Cutting a C₂₂H₁₂ hydrocarbon with two pentagons and four hexagons into fragments: lower bounds in the Hubbard model

The molecule is C₂₂H₁₂, with the SMILES C1=Cc2c3ccccc3c3c4c(c5ccccc5c1c24)C=C3. Its 22 carbons, numbered in that order, have one π orbital each, and the 27 bonds are 1–2–…–20, 21–22, 1–19, 3–20, 4–9, 10–22, 11–20, 12–21 and 13–18. The Hamiltonian is H = −t Σ hᵢⱼ + U Σ nᵢ↑nᵢ↓, where hᵢⱼ = Σσ (c†ᵢσ cⱼσ + h.c.) hops along a bond. Here t = 1 and U = 8, so energies are in units of t.

We bound E₀, the lowest energy of this finite lattice model with 22 π electrons, using interacting pieces of at most six atoms.

Bounds are rounded outwards (lower ones down, upper ones up, after a tiny safety margin that can shift even round values). Gaps and percentages come from the printed numbers.

From above, the best determinant found, which breaks spin symmetry with |n↑ − n↓| up to 0.94, gives −6.151 and a matrix-product state of bond dimension 300 gives E₀ ≤ −8.198, with a hopping energy of −15.7. For a lower bound, put xᵢ = nᵢ − 1 and qᵢ = xᵢ²/2. Since Σxᵢ = 0, the on-site terms equal 8Σqᵢ, and any multiple μΣxᵢ can be subtracted. If H is cut into pieces, E₀ is at least the sum of their lowest eigenvalues, each taken over all electron numbers N and spins S (Anderson's bound).

Start with the stars (an atom and its neighbours). Each term is shared equally among those of the 22 pieces that contain it. Here μ = 0. Like pieces share a row.

piece | how many | N, S | energy ≥
−(1/2)(h₁₂ + h₂₃) + (8/3)(q₁ + q₂) + 2q₃ | 8 | 3, 1/2 | −0.5282
−(1/2)(h₁,₁₉ + h₁₈,₁₉ + h₁₉,₂₀) + (8/3)q₁ + 2(q₁₈ + q₁₉ + q₂₀) | 8 | 4, 1 | −0.7844
−(1/2)(h₃,₂₀ + h₁₁,₂₀ + h₁₉,₂₀) + 2(q₃ + q₁₁ + q₁₉ + q₂₀) | 2 | 4, 1 | −0.8137
−(1/2)(h₅₆ + h₆₇) + (8/3)(q₅ + q₆ + q₇) | 4 | 3, 1/2 | −0.4988

So E₀ ≥ −8×0.5282 − 8×0.7844 − 2×0.8137 − 4×0.4988 = −14.1234. The pieces' ground states disagree: ⟨h₁,₁₉⟩ is 0.78 in {1, 18, 19, 20} but 1.03 in {1, 2, 19} (the symmetry-averaged trial state has 0.49), and ⟨q₁₁⟩ is 0.050 in {3, 11, 19, 20} but 0.121 in {10, 11, 12, 20} (the trial state has 0.049). Moving a little of a term to the piece where it contributes the higher energy raises the sum.

The next table tunes the shares, then adds a free-electron piece that spans the whole graph (its minimum is −Σ|one-electron levels|), and then lets overlapping pieces trade terms Sᵢ·Sⱼ, xᵢxⱼ and longer hops that cancel in the sum. Each entry has its own tuned μ.

pieces | how many | atoms in each | equal | tuned | free piece | trades | gap/hopping energy | seconds
bonds | 27 | 2 | −25.90 | −25.66 | −22.15 | −22.15 | 89% | 2.9
stars | 22 | 3–4 | −14.13 | −11.00 | −11.00 | −10.95 | 18% | 3.9
connected triples | 42 | 3 | −16.03 | −13.55 | −13.55 | −13.50 | 34% | 5.5
pentagons and hexagons | 6 | 5–6 | −11.86 | −11.62 | −11.62 | −11.58 | 22% | 8.9
connected sets of four | 78 | 4 | −15.54 | −10.60 | −10.60 | −10.06 | 12% | 51
bonds with all their neighbours | 27 | 4–6 | −13.40 | −9.99 | −9.99 | −9.39 | 7.6% | 73

For the bonds with all their neighbours, the three steps remove 66%, 0% and 12% of the equal shares' gap. The stars end above the pentagons and hexagons, although the latter have up to six atoms.

Here is a whole certificate on the bonds with all their neighbours, with the shares from the column “tuned” rounded. Here μ = 0. Copies are images under the symmetries of H. A piece's slack is its mean in the symmetry-averaged trial state less its bound.

piece | copies | N, S | energy ≥ | slack
−0.5h₁₂ − 0.88h₂₃ − 0.39(h₃₄ + h₃,₂₀) + 0.61q₁ + 7.21q₂ + 5.72q₃ + 0.28q₄ + 0.21q₂₀ | 4 | 5, 1/2 | −0.804 | 0.167
0.01(q₁ + q₂) | 2 | 2, 0 or 2, 1 | −0.001 | 0.002
−0.09h₁,₁₉ − 0.08(h₃,₂₀ + h₁₁,₂₀ + h₁₈,₁₉) − 0.18h₁₉,₂₀ + 0.13q₁ + 0.05(q₃ + q₁₈) + 0.03q₁₁ + 1.29q₁₉ + 1.27q₂₀ | 4 | 6, 0 | −0.184 | 0.047
−0.03(h₁,₁₉ + h₁₃,₁₈ + h₁₉,₂₀) − 0.04h₁₇,₁₈ − 0.07h₁₈,₁₉ + 0.04q₁ + 0.01(q₁₃ + q₂₀) + 0.06q₁₇ + 0.53q₁₈ + 0.49q₁₉ | 4 | 6, 0 | −0.071 | 0.016
−0.26h₃₄ − 0.54h₄₅ − 0.25h₄₉ − 0.27h₅₆ + 0.17q₃ + 3.87q₄ + 4.13q₅ + 0.3q₆ + 0.14q₉ | 4 | 5, 1/2 | −0.480 | 0.076
−0.2(h₃₄ + h₉,₁₀) − 0.22(h₄₅ + h₈₉) − 0.44h₄₉ + 0.06(q₃ + q₁₀) + 3.2(q₄ + q₉) + 0.34(q₅ + q₈) | 2 | 6, 0 | −0.456 | 0.086
−0.32(h₃,₂₀ + h₁₀,₁₁ + h₁₁,₁₂ + h₁₉,₂₀) − 0.68h₁₁,₂₀ + 0.22(q₃ + q₁₀ + q₁₂ + q₁₉) + 4.96(q₁₁ + q₂₀) | 1 | 6, 0 | −0.707 | 0.161
−0.2h₄₅ − 0.49h₅₆ − 0.27h₆₇ − 0.08q₄ + 3.29q₅ + 3.88q₆ + 0.4q₇ | 4 | 4, 0 | −0.371 | 0.042
−0.24(h₅₆ + h₇₈) − 0.46h₆₇ + 0.18(q₅ + q₈) + 3.42(q₆ + q₇) | 2 | 4, 0 | −0.369 | 0.038

So E₀ ≥ −4×0.804 − 2×0.001 − 4×0.184 − 4×0.071 − 4×0.480 − 2×0.456 − 0.707 − 4×0.371 − 2×0.369 = −9.999. The slacks of all copies add up to 1.805, which is this certificate's gap up to rounding, and 37% of that lies in the piece on {1, 2, 3, 4, 20} and its images. The best entry in the table of all the cuts gives −9.39 ≤ E₀ ≤ −8.198.